Is there a gap in a qutrit chain with the moves 11 ↔ 20 and 12 ↔ 21?

Each site of an infinite chain has the states |0⟩, |1⟩, |2⟩, and H = Σhᵢ, where hᵢ acts on 2 consecutive sites as P₁ + P₂ + (1/2)P₃, with orthogonal projectors on
P₁: 3|11⟩ − 2|20⟩
P₂: 3|12⟩ + 2|21⟩
P₃: |10⟩
Bound Δ, the infimum of the positive spectrum over all finite defects and domain walls between zero-energy states.

All bounds are rounded outwards (lower ones down, upper ones up). The percentage width comes from the printed bounds, as does the percentage after “at least”, which is rounded down.

The moves conserve the count N(1) + 2N(2). Up to period 3, the repeating patterns on which no term acts are 0 and 2.

Upper bounds. H maps a finite defect in such patterns only to other shapes and positions of it, and any positive level among these is at least Δ (z is the Bloch phase per step, tried at ±1). A search of hundreds of defects for low levels gave these examples:
- …000 1 000… cannot move. On it H = 1/2.
- …000 2 000… and …000 11 000… form a closed class, which stays in place. On it 26H = [[8,−12], [−12,31]]. Here the lowest level is (39 − √1105)/52 ≤ 0.1108.
- …222 1 222… only hops, in steps of 1. On it 13H = 13 + 6z + 6z⁻¹. At z = −1 this is 1/13.

On 3 sites, h₁+h₂ splits the strings on which it acts into connected classes:
010 (and 3 more with this spectrum): 1/2
011 020 (and 1 more with this spectrum): [[9,−6], [−6,4]]/13, eigenvalues 0, 1
110 200: [[31,−12], [−12,8]]/26, characteristic polynomial 26x² − 39x + 4, eigenvalues (39 − √1105)/52, (39 + √1105)/52
111 120 201 210: [[36,−12,−12,0], [−12,26,0,12], [−12,0,8,0], [0,12,0,21]]/26, characteristic polynomial 4394x⁴ − 15379x³ + 16055x² − 5070x + 324, eigenvalues 0.0849, 0.405, 1.16, 1.85
112 121 202 211 220: [[18,6,−6,0,0], [6,13,0,6,0], [−6,0,4,0,0], [0,6,0,13,−6], [0,0,0,−6,4]]/13, eigenvalues 0, 0.121, 0.637, 1.36, 1.88
122 212 221: [[9,6,0], [6,13,6], [0,6,4]]/13, eigenvalues 0, 7/13, 19/13

Lower bounds. Let εₘ be the least nonzero level of m consecutive terms with open ends. Terms more than 1 apart commute, so their products are ≥ 0, and ‖h‖ ≤ 1. Squaring the block and adding its translates, as Knabe did, then gives Δ ≥ (mεₘ − 1)/(m − 1), which no length below makes positive. More flexibly, a semidefinite program makes Σᵢⱼhᵢhⱼ/(m − |i − j|) − γΣhᵢ/m + Y⊗1 − 1⊗Y ≥ 0 on the block, where Y acts on the excited states of m − 1 terms, within each class of strings that they connect. Over all translates Y cancels and only distant products are missing, so H² ≥ γH and Δ ≥ γ.
m | largest matrix | εₘ ≥ | in the class of | unknowns in Y | γ | seconds
2 | 5 | 0.0849 | 111 | 3 | fails (≈ −0.73) | 0.02
3 | 12 | 0.0695 | 1112 | 32 | fails (≈ −0.021) | 0.05
4 | 30 | 0.0618 | 11122 | 227 | 0.0423 | 0.3
5 | 76 | 0.0578 | 111222 | 1508 | 0.0580 | 2
6 | 196 | 0.0555 | 1112222 | – | not run | 0.3

What mattered at m = 5. Each version of that inequality is limited by a worst block state (uncertified), whose products at distance 0, 1, … add up to about the best γ, in units of its energy. With Y = 0 it has 5, 17, 29, 32, 17% of its energy on successive terms, whereas Y forces equal shares.
version | % of its energy in the leading parts of h | products by distance | γ
Y = 0 | P₂: 60, P₁: 29, P₃: 11 | 0.945, −1.105, 0.004, 0.001, 0.0001 | none
no products beyond distance 1 | P₂: 68, P₁: 32 | 1.000, −1.171 | none
full | P₂: 86, P₁: 14, the rest: <1 | 0.9996, −0.9480, 0.0029, 0.0019, 0.0016 | 0.0580

So 0.0580 ≤ Δ ≤ 1/13, a width of 25% of the upper bound. The level ε₆ ≤ 0.0556, with 1, 3, 9, 21, 37, 29% of its energy on successive terms, lies at least 4.1% below Δ: the ends put it inside the bulk gap.